Bazley against Temple for masses 2, 1 and 50 and charges −1/2, −1 and 6

In the 3D continuum (ħ = 1), three particles with masses 2, 1 and 50 and charges −1/2, −1 and 6 have
H = p₁²/4 + p₂²/2 + p₃²/100 + 1/(2r₁₂) − 3/r₁₃ − 6/r₂₃.
E is the bottom of the spectrum at zero total momentum.

Final and intermediate bounds are rounded outwards (lower ones down, upper ones up), with the masses around a fixed centre rounded up. Gaps come from the printed bounds.

1. Bazley's projection. Dropping p₃²/100 leaves the masses 2 and 1 around a fixed centre. Without 1/(2r₁₂) the ground state is exp(−6r₁₃ − 6r₂₃), at −9 − 18 = −27, and the next level is 27/4 higher. That alone gives E ≥ −27. The bare ground state has ⟨r₁₂⟩ = 35/(16·6) = 35/96, so by Cauchy–Schwarz 1/(2r₁₂) is at least (1/2)/(35/96) times its projector. That lifts this one state and leaves the next level where it is.
E ≥ −27 + min((1/2)/(35/96), 27/4) = −897/35 ≥ −25.629. It also shows that H's second level is at least −20.25.

2. Unscreened exponents. For ψ = exp(−5.77r₁₃ − 5.88r₂₃),
Hψ/ψ = −26.289098 + 0.0004/r₁₃ − 0.0024/r₂₃ + 1/(2r₁₂) − 0.678552·cos θ, with θ the angle at 3.
1/r₁₃ has mean and standard deviation 5.77, and 1/r₂₃ has 5.88; cos θ has mean 0 and variance 1/3. These are independent. Particle 2's cloud has the potential 1/r − (5.88 + 1/r)e^(−11.76r), and ⟨1/r₁₂²⟩ = ∫k dk/((1 + k²/133.1716)(1 + k²/138.2976))².
⟨1/r₁₂⟩ = 5.77·5.88·(5.77² + 3·5.77·5.88 + 5.88²)/11.65³ ≈ 3.64024
⟨1/r₁₂²⟩ = 2·33.9276²·67.8673/1.2815² − 8·33.9276⁴·ln(5.88/5.77)/1.2815³ ≈ 22.6160, so Var(1/r₁₂) ≈ 9.3647
⟨1/(r₁₂r₁₃)⟩ = 5.77²·5.88·17.53/11.65² ≈ 25.2848, so their covariance is about 4.2806
⟨1/(r₁₂r₂₃)⟩ = 5.88²·5.77·17.42/11.65² ≈ 25.6051, so their covariance is about 4.2005
⟨cos θ/r₁₂⟩ = 33.9276²/11.65³ ≈ 0.72800
H's mean is −26.289098 + 0.0004·5.77 − 0.0024·5.88 + (1/2)·3.64024, between −24.481 and −24.480, so E ≤ −24.480. Its variance, about (0.0004·5.77)² + (0.0024·5.88)² + 0.678552²/3 + (1/4)·9.3647 + 0.0004·4.2806 − 0.0024·4.2005 − 0.678552·0.72800, is at most 1.993.
Temple's inequality, mean − variance/(second level − mean), gives E ≥ −24.481 − 1.993/(24.480 − 20.25) ≥ −24.953.

3. Screened exponents. For ψ = exp(−5.4r₁₃ − 5.7r₂₃),
Hψ/ψ = −24.1515 − 0.192/r₁₃ − 0.186/r₂₃ + 1/(2r₁₂) − 0.6156·cos θ.
1/r₁₃ has mean and standard deviation 5.4, and 1/r₂₃ has 5.7.
⟨1/r₁₂⟩ = 5.4·5.7·(5.4² + 3·5.4·5.7 + 5.7²)/11.1³ ≈ 3.46571
⟨1/r₁₂²⟩ = 2·30.78²·61.65/3.33² − 8·30.78⁴·ln(5.7/5.4)/3.33³ ≈ 20.5020, so Var(1/r₁₂) ≈ 8.4909
⟨1/(r₁₂r₁₃)⟩ = 5.4²·5.7·16.8/11.1² ≈ 22.6634, so their covariance is about 3.9486
⟨1/(r₁₂r₂₃)⟩ = 5.7²·5.4·16.5/11.1² ≈ 23.4953, so their covariance is about 3.7408
⟨cos θ/r₁₂⟩ = 30.78²/11.1³ ≈ 0.69274
H's mean is −24.1515 − 0.192·5.4 − 0.186·5.7 + (1/2)·3.46571, between −24.516 and −24.515, so E ≤ −24.515. Its variance, about (0.192·5.4)² + (0.186·5.7)² + 0.6156²/3 + (1/4)·8.4909 − 0.192·3.9486 − 0.186·3.7408 − 0.6156·0.69274, is at most 2.568.
Temple's inequality gives E ≥ −24.516 − 2.568/(24.515 − 20.25) ≥ −25.119.

4. Retuned exponents, aimed at Temple's bound. For ψ = exp(−5.65r₁₃ − 5.83r₂₃),
Hψ/ψ = −25.634189 − 0.062/r₁₃ − 0.0534/r₂₃ + 1/(2r₁₂) − 0.65879·cos θ.
1/r₁₃ has mean and standard deviation 5.65, and 1/r₂₃ has 5.83.
⟨1/r₁₂⟩ = 5.65·5.83·(5.65² + 3·5.65·5.83 + 5.83²)/11.48³ ≈ 3.58644
⟨1/r₁₂²⟩ = 2·32.9395²·65.9114/2.0664² − 8·32.9395⁴·ln(5.83/5.65)/2.0664³ ≈ 21.9532, so Var(1/r₁₂) ≈ 9.0906
⟨1/(r₁₂r₁₃)⟩ = 5.65²·5.83·17.31/11.48² ≈ 24.4444, so their covariance is about 4.1810
⟨1/(r₁₂r₂₃)⟩ = 5.83²·5.65·17.13/11.48² ≈ 24.9608, so their covariance is about 4.0519
⟨cos θ/r₁₂⟩ = 32.9395²/11.48³ ≈ 0.71715
H's mean is −25.634189 − 0.062·5.65 − 0.0534·5.83 + (1/2)·3.58644, between −24.503 and −24.502, so E ≤ −24.502. Its variance, about (0.062·5.65)² + (0.0534·5.83)² + 0.65879²/3 + (1/4)·9.0906 − 0.062·4.1810 − 0.0534·4.0519 − 0.65879·0.71715, is at most 1.689.
Temple's inequality gives E ≥ −24.503 − 1.689/(24.502 − 20.25) ≥ −24.901.

Result: −24.901 ≤ E ≤ −24.515. Relative to the trial state's total binding, 24.515, the gaps are 10.1% (no repulsion), 4.5% (Bazley), 1.8% (Temple, unscreened exponents), 2.5% (Temple, screened exponents) and 1.6% (Temple, retuned exponents). A large basis gives −24.531 (uncertified), 0.37 above the lower bound and 0.016 below the upper. By Eckart's inequality, the ground state's weight in exp(−5.4r₁₃ − 5.7r₂₃) is at least (24.515 − 20.25)/(24.901 − 20.25) ≥ 0.917.

Second case. Three particles with masses 2, 1 and 50 and charges −3/4, −1 and 6 have
H = p₁²/4 + p₂²/2 + p₃²/100 + 3/(4r₁₂) − 9/(2r₁₃) − 6/r₂₃.

1. Bazley's projection. Since p₃² = (p₁ + p₂)² = p₁²/3 − p₂²/2 + (3/2)((2/3)p₁ + p₂)², the kinetic energy is at least that of masses 1.98 and 1.02 around a fixed centre. Without 3/(4r₁₂) the ground state is exp(−8.91r₁₃ − 6.12r₂₃), at −20.0475 − 18.36 = −38.4075, and the next level is 13.77 higher. That alone gives E ≥ −38.408. The bare ground state has ⟨r₁₂⟩ = 3/17.82 + 3/12.24 − (3·8.91² + 7·8.91·6.12 + 3·6.12²)/(2·15.03³) ≤ 0.3057, so by Cauchy–Schwarz 3/(4r₁₂) is at least (3/4)/0.3057 times its projector.
E ≥ −38.4075 + min((3/4)/0.3057, 13.77) ≥ −35.955. It also shows that H's second level is at least −24.638.

2. Unscreened exponents. For ψ = exp(−8.65r₁₃ − 5.88r₂₃),
Hψ/ψ = −37.086794 − 0.002/r₁₃ − 0.0024/r₂₃ + 3/(4r₁₂) − 1.01724·cos θ, with θ the angle at 3.
1/r₁₃ has mean and standard deviation 8.65, and 1/r₂₃ has 5.88; cos θ has mean 0 and variance 1/3. These are independent. Particle 2's cloud has the potential 1/r − (5.88 + 1/r)e^(−11.76r), and ⟨1/r₁₂²⟩ = ∫k dk/((1 + k²/299.29)(1 + k²/138.2976))².
⟨1/r₁₂⟩ = 8.65·5.88·(8.65² + 3·8.65·5.88 + 5.88²)/14.53³ ≈ 4.343797
⟨1/r₁₂²⟩ = 2·50.862²·109.3969/40.2481² − 8·50.862⁴·ln(8.65/5.88)/40.2481³ ≈ 32.43690, so Var(1/r₁₂) ≈ 13.568
⟨1/(r₁₂r₁₃)⟩ = 8.65²·5.88·20.41/14.53² ≈ 42.53254, so their covariance is about 4.9587
⟨1/(r₁₂r₂₃)⟩ = 5.88²·8.65·23.18/14.53² ≈ 32.83621, so their covariance is about 7.2947
⟨cos θ/r₁₂⟩ = 50.862²/14.53³ ≈ 0.84332
H's mean is −37.086794 − 0.002·8.65 − 0.0024·5.88 + (3/4)·4.343797, between −33.861 and −33.860, so E ≤ −33.860. Its variance, about (0.002·8.65)² + (0.0024·5.88)² + 1.01724²/3 + (9/16)·13.568 − 0.003·4.9587 − 0.0036·7.2947 − 1.52586·0.84332, is at most 6.650.
Temple's inequality, mean − variance/(second level − mean), gives E ≥ −33.861 − 6.650/(33.860 − 24.638) ≥ −34.583.

3. Screened exponents. For ψ = exp(−8.4r₁₃ − 5.5r₂₃),
Hψ/ψ = −33.7731 − 0.132/r₁₃ − 0.39/r₂₃ + 3/(4r₁₂) − 0.924·cos θ.
1/r₁₃ has mean and standard deviation 8.4, and 1/r₂₃ has 5.5.
⟨1/r₁₂⟩ = 8.4·5.5·(8.4² + 3·8.4·5.5 + 5.5²)/13.9³ ≈ 4.1185075
⟨1/r₁₂²⟩ = 2·46.2²·100.81/40.31² − 8·46.2⁴·ln(8.4/5.5)/40.31³ ≈ 29.201267, so Var(1/r₁₂) ≈ 12.2392
⟨1/(r₁₂r₁₃)⟩ = 8.4²·5.5·19.4/13.9² ≈ 38.966679, so their covariance is about 4.37122
⟨1/(r₁₂r₂₃)⟩ = 5.5²·8.4·22.3/13.9² ≈ 29.327830, so their covariance is about 6.67604
⟨cos θ/r₁₂⟩ = 46.2²/13.9³ ≈ 0.794766
H's mean is −33.7731 − 0.132·8.4 − 0.39·5.5 + (3/4)·4.1185075, between −33.939 and −33.938, so E ≤ −33.938. Its variance, about (0.132·8.4)² + (0.39·5.5)² + 0.924²/3 + (9/16)·12.2392 − 0.198·4.37122 − 0.585·6.67604 − 1.386·0.794766, is at most 7.128.
Temple's inequality gives E ≥ −33.939 − 7.128/(33.938 − 24.638) ≥ −34.706.

4. Retuned exponents, aimed at Temple's bound. For ψ = exp(−8.6r₁₃ − 5.7r₂₃),
Hψ/ψ = −35.7995 − 0.028/r₁₃ − 0.186/r₂₃ + 3/(4r₁₂) − 0.9804·cos θ.
1/r₁₃ has mean and standard deviation 8.6, and 1/r₂₃ has 5.7.
⟨1/r₁₂⟩ = 8.6·5.7·(8.6² + 3·8.6·5.7 + 5.7²)/14.3³ ≈ 4.24972
⟨1/r₁₂²⟩ = 2·49.02²·106.45/41.47² − 8·49.02⁴·ln(8.6/5.7)/41.47³ ≈ 31.0767, so Var(1/r₁₂) ≈ 13.017
⟨1/(r₁₂r₁₃)⟩ = 8.6²·5.7·20/14.3² ≈ 41.2316, so their covariance is about 4.6840
⟨1/(r₁₂r₂₃)⟩ = 5.7²·8.6·22.9/14.3² ≈ 31.2904, so their covariance is about 7.0670
⟨cos θ/r₁₂⟩ = 49.02²/14.3³ ≈ 0.82175
H's mean is −35.7995 − 0.028·8.6 − 0.186·5.7 + (3/4)·4.24972, between −33.914 and −33.913, so E ≤ −33.913. Its variance, about (0.028·8.6)² + (0.186·5.7)² + 0.9804²/3 + (9/16)·13.017 − 0.042·4.6840 − 0.279·7.0670 − 1.4706·0.82175, is at most 5.448.
Temple's inequality gives E ≥ −33.914 − 5.448/(33.913 − 24.638) ≥ −34.502.

Result: −34.502 ≤ E ≤ −33.938. Relative to the trial state's total binding, 33.938, the gaps are 13.2% (no repulsion), 5.9% (Bazley), 1.9% (Temple, unscreened exponents), 2.3% (Temple, screened exponents) and 1.7% (Temple, retuned exponents). A large basis gives −33.967 (uncertified). By Eckart's inequality, the ground state's weight in exp(−8.4r₁₃ − 5.5r₂₃) is at least (33.938 − 24.638)/(34.502 − 24.638) ≥ 0.942.